Second-order bounds on the spin population of H in GeH₂⁺

GeH₂⁺ lies in the yz plane, with z pointing from Ge along the bisector of its two equal bonds. It has Ge–H = 1.57 Å and ∠HGeH = 120°. Ĥ is the Coulomb Hamiltonian of 5 electrons (28 more are frozen) in 6 orbitals: 8a₁² 4b₂² 9a₁¹ of Hartree–Fock (ROHF) in cc-pVDZ, and the 3 virtual combinations closest to the STO-3G space. Its rounded integrals define a finite-basis problem, not the continuum one. Energies are in Eh, with totals counted from E(ROHF) = −2076.150 Eh. The spin-averaged Fock levels are 8a₁ −0.949 (66% on Ge), 4b₂ −0.747 (56% on H), 9a₁ −0.442 (87% on Ge), 4b₁ −0.186 (100% on Ge), 10a₁ 0.075 (53% on H) and 5b₂ 0.178 (56% on Ge). Percentages are uncertified weights of orbitals on sets of like atoms and, below, of vectors in excitations i → a of the ROHF determinant (only the largest are listed).

ψ is the lowest of 59 ²A₁ states (in C₂v), and A is the spin population of H, n↑ − n↓ on that atom for the largest S_z, averaged over the 2 such atoms. Operators are projected on these states. Atomic orbitals are the valence STO-3G functions, projected on the active orbitals and Löwdin-orthogonalized. Enclose ⟨A⟩ in ψ with a width quadratic in the error of the trial states φ: configuration interaction truncated by excitation rank. A sharp floor under the second level may be used. Bounds are rounded outwards. Widths are taken from the printed bounds; other table entries, intermediate steps and diagnostics use unrounded values.

As exceptions, shares of the width and ratios quoted in the text come from the printed numbers. The bound s on the sine of φ's angle to ψ is rounded up.

The one-electron matrix of n↑ has the rounded eigenvalues 0 (×4), 0.5 (×2). Filling the unrounded ones from either end with 3 up spins and 2 down spins gives A₋ = −1 ≤ A ≤ A₊ = 1. The second ²A₁ level (40% 9a₁ → 10a₁), rounded down, is β = 0.270. A verified Cholesky factorization of Ĥ − β plus a rank-one term proves that only ψ lies below it (this step needs the whole matrix, and is not timed below). Let E and a be the means in φ, r = (Ĥ − E)φ, σ = ‖r‖ and f = (A − a)φ. By Temple and Eckart, the sine of φ's angle to ψ is at most s = σ/√(σ² + (β − E)²).

For x ⊥ φ, subtracting [Ĥ, |x⟩⟨φ| − |φ⟩⟨x|] from A leaves ⟨A⟩ unchanged since ψ is an eigenstate (the hypervirial theorem). In φ, the mean becomes a′ = a − 2⟨r, x⟩ and the spread ρ = ‖f − Kx‖, where K is Ĥ − E projected off φ. Splitting ψ along and across φ then puts ⟨A⟩ between a′ ∓ 2sρ + s²(A∓ − a′ ∓ 2σ‖x‖), and solving Kx ≈ f removes the term linear in s.

CISDT has E = −0.0368 and σ = 0.03048, so s = 0.03048/√(0.03048² + 0.3068²) ≈ 0.0989. It has a = 0.1060, ‖f‖ = 0.3511 and ⟨r, f⟩ = −3.88×10⁻⁶. On f, K has mean 0.39003 and root mean square 0.41927, so the best multiple is x = (0.39003/0.41927²) f = 2.22 f, with ρ = 0.3511×√(1 − (0.39003/0.41927)²) ≈ 0.129. With x minimizing ρ among m vectors f, Kf, …:
m | ms | ρ | ‖x‖ | a′ | 2sρ | lower | upper
0 | – | 0.351 | 0 | 0.1060 | 0.0694 | 0.02 | 0.19
1 | 0.8 | 0.129 | 0.779 | 0.1060 | 0.0255 | 0.069 | 0.141
2 | 2 | 0.0570 | 0.963 | 0.1058 | 0.0113 | 0.083 | 0.127
4 | 4 | 0.00905 | 1.03 | 0.1059 | 0.00179 | 0.092 | 0.118
8 | 5 | 0.000375 | 1.03 | 0.1060 | 7.41×10⁻⁵ | 0.094 | 0.116
16 | 7 | 1.41×10⁻⁷ | 1.03 | 0.1060 | 2.78×10⁻⁸ | 0.094 | 0.116

At m = 8 the bounds are 0.1060 − 7.41×10⁻⁵ − 0.00977×(1.106 + 0.063) and 0.1060 + 7.41×10⁻⁵ + 0.00977×(0.894 + 0.063). The two terms in ρ are then 0.67% of the width, against 82% at m = 0. The last x is 33% 9a₁ → 10a₁, 24% 4b₂ → 5b₂ and 20% 8a₁ → 10a₁, and its largest contributions to a′ − a are 0.00016 (8a₁² 4b₂ 9a₁ → 4b₁² 10a₁ 5b₂), −0.00014 (8a₁² 4b₂² → 9a₁ 10a₁ 5b₂²) and 0.00011 (8a₁ 4b₂² 9a₁ → 4b₁² 5b₂²).

Diagonalization gives 0.10602, from which these errors are counted. Each row uses the first m within 15% of its best width, and the last column divides its width by 0.0390, the distance from ROHF's 0.0670 to the uncertified true 0.1060 (A₋ or A₊ marks a bound no better than that):
φ | dimension | σ | s | error of a | of the last a′ | width at m = 0 | m used | lower | upper | relative width
ROHF | 1 | 0.196 | 0.587 | −0.039 | 0.0011 | 1.5 | 4 | −0.5 | 0.6 | 28
CIS | 7 | 0.193 | 0.580 | −0.0025 | 0.00070 | 1.5 | 4 | −0.43 | 0.57 | 26
CISD | 27 | 0.0434 | 0.141 | −0.0032 | −8.7×10⁻⁵ | 0.24 | 4 | 0.079 | 0.128 | 1.3
CISDT | 48 | 0.0305 | 0.0989 | −5.2×10⁻⁵ | −3.8×10⁻⁶ | 0.17 | 8 | 0.094 | 0.116 | 0.56
CISDTQ | 58 | 0.00406 | 0.0132 | −5.6×10⁻⁵ | −5.4×10⁻⁷ | 0.020 | 8 | 0.10581 | 0.10619 | 0.0097

From CIS to CISDTQ, s falls 44-fold, the plain width 75-fold and the corrected one 2600-fold. The ROHF value, 0.067037, is first excluded by CISD, and CISDTQ proves that correlation in this space raises ⟨A⟩ by 0.03877 to 0.03916. ⟨A⟩ is positive, as CISD is the first to prove. Of the uncertified shift, 0.0390, changes of spin occupation (chiefly 8a₁ +0.008, 4b₂ +0.003, 9a₁ −0.020, 10a₁ +0.004 and 5b₂ +0.004) supply 0.0030. The other 0.0360 is off-diagonal, A_pq times the spin density matrix, with its largest terms from 8a₁–10a₁ (2×0.211×0.0386 ≈ 0.016), 4b₂–5b₂ (2×0.248×0.0230 ≈ 0.011) and 8a₁–9a₁ (2×0.107×0.0243 ≈ 0.0052).

Changing Ge–H from 1.57 Å, with new orbitals, CISDTQ gives:
Ge–H | ROHF | range | s | m | ρ | a′ | lower | upper
1.40 Å | 0.046 | [−1, 1] | 0.0074 | 8 | 0.00028 | 0.06522 | 0.06515 | 0.06528
1.80 Å | 0.107 | [−1, 1] | 0.030 | 8 | 0.00019 | 0.1832 | 0.1821 | 0.1839
2.10 Å | 0.194 | [−1, 1] | 0.072 | 8 | 0.00088 | 0.311 | 0.304 | 0.316
2.50 Å | 0.365 | [−1, 1] | 0.18 | 8 | 0.0016 | 0.454 | 0.404 | 0.475

So ⟨A⟩ rises at each step from 1.40 Å to 2.50 Å.